Free energy of a spin-1/2 Heisenberg cluster on a ring of 10

Quantum spins a, b, c, d, e, f, g, h, i, j of size 1/2 have H = ΣJ S·S′ = a·b + c·d + e·f + g·h + i·j + 2 (a·j + b·c + d·e + f·g + h·i). With ħ and Boltzmann's constant 1, bound F = −T ln Z at T = 1.

Bounds are rounded outwards (lower ones down, upper ones up), and the gaps between them come from the printed numbers.

There are 2¹⁰ = 1024 states. With X = S(S + 1) = 3/4, the means mₙ of Hⁿ over them are m₁ = 0, m₂ = ΣJ²XX′/3 = (5×(3/4)² + 5×4×(3/4)²)/3 = 75/16 and, with no triangles, m₃ = −ΣJ³XX′/6 = −(5×(3/4)² + 5×8×(3/4)²)/6 = −135/32. Exact integer traces give the next ones as 15405/256, −42075/256, 5396055/4096, −50293845/8192.

Adding angular momenta, a·b ≥ −3/4, 2 a·j ≥ −3/2, 2 b·c ≥ −3/2, c·d ≥ −3/4, 2 d·e ≥ −3/2, e·f ≥ −3/4, 2 f·g ≥ −3/2, g·h ≥ −3/4, 2 h·i ≥ −3/2 and i·j ≥ −3/4, so H ≥ −45/4. Parallel spins give the ceiling 15/4.

Z/1024 is the mean over the spectrum of φ(x) = exp(−x), whose derivatives alternate in sign. A Gauss, Radau or Lobatto rule replaces the spectrum by a few weighted nodes with the same first K moments. It fixes none, one or both of those two ends as nodes, and the others are the roots of an orthogonal polynomial. By Hermite's remainder it overestimates Z if it has a node at −45/4, and otherwise underestimates it.
K = 2: Radau gives (1/28) φ(−45/4) + (27/28) φ(5/12) ≈ 2746 + 1, so F ≥ −14.850.
   Radau gives (3/4) φ(−5/4) + (1/4) φ(15/4) ≈ 2.618 + 0.006, so F ≤ −7.896.
K = 3: Lobatto gives (17/1668) φ(−45/4) + 0.7863 φ(−33/40) + (149/732) φ(15/4) ≈ 783.5 + 1.8 + 0.005, so F ≥ −13.598.
   Gauss, from the roots of 80x² + 72x − 375, gives 0.39825 φ((−9 − 2√489)/20) + 0.6017 φ((−9 + 2√489)/20) ≈ 5.701 + 0.103, so F ≤ −8.690.
K = 4: Radau, from the roots of 2384x² + 384x − 10441, gives 0.0025578 φ(−45/4) + 0.47267 φ(−2.175) + 0.52477 φ(2.014) ≈ 196.6 + 4.2 + 0.1, so F ≥ −12.235.
   Radau, from the roots of 272x² + 832x − 541, gives 0.2205 φ(−3.610) + 0.66484 φ(0.5510) + (367/3202) φ(15/4) ≈ 8.151 + 0.383 + 0.003, so F ≤ −9.075.
K = 5: Lobatto, from the roots of 98096x² + 222096x − 259429, gives 0.00085775 φ(−45/4) + 0.28373 φ(−3.113) + 0.61704 φ(0.8494) + 0.098373 φ(15/4) ≈ 65.94 + 6.38 + 0.26 + 0.002, so F ≥ −11.217.
   Gauss, from the roots of x³ + 2.6281x² − 10.472x − 8.1003, gives 0.10548 φ(−4.5413) + 0.5619 φ(−0.6862) + 0.3326 φ(2.599) ≈ 9.90 + 1.12 + 0.02, so F ≤ −9.332.
K = 6: Radau, from the roots of x³ + 1.6702x² − 10.627x − 3.9052, gives 0.0002689 φ(−45/4) + 0.1465 φ(−4.054) + 0.5625 φ(−0.3521) + 0.2907 φ(2.736) ≈ 20.67 + 8.44 + 0.80 + 0.02, so F ≥ −10.331.
   Radau, from the roots of x³ + 5.163x² − 2.719x − 13.14, gives 0.056511 φ(−5.200) + 0.42998 φ(−1.571) + 0.44645 φ(1.608) + 0.067059 φ(15/4) ≈ 10.24 + 2.07 + 0.09 + 0.002, so F ≤ −9.449.

Twenty traces took 0.7 s. Gaps are relative to −T ln 1024 − F, which is 2.62 at the last row's midpoint, and some odd K are skipped.
K | F ≥ | F ≤ | gap
6 | −10.331 | −9.449 | 34%
7 | −9.884 | −9.516 | 14%
8 | −9.650 | −9.540 | 4.2%
9 | −9.586 | −9.551 | 1.3%
10 | −9.5633 | −9.5543 | 0.34%
12 | −9.55606 | −9.55557 | 0.019%
14 | −9.555659 | −9.555642 | 0.00065%
15 | −9.5556468 | −9.5556444 | 9.2×10⁻⁵%
For the lower bound at K = 6, the floor −7.78 from a certified diagonalization gives −9.693.

The susceptibility has χT = tr M²e^(−H/T)/Z, with M = ΣSᶻ. The same rules bound that trace, on the spectrum weighted by M², and it is divided by the opposite bound on Z. The mean of M² over all states is ΣX/3 = 5/2, that of M²H is (2/9)ΣJXX′ = 15/8, and higher powers of H give 365/32, 1755/128, 59085/512, 160815/2048. With K = 12:
T | F ≥ | F ≤ | χT ≥ | χT ≤
4 | −28.351 | −28.350 | 2.027 | 2.028
2 | −15.165 | −15.164 | 1.576 | 1.577
1 | −9.557 | −9.555 | 0.868 | 0.870
1/2 | −8.18 | −7.94 | 0.14 | 0.34
1/4 | −9.52 | −7.67 | 9×10⁻⁶ | no useful bound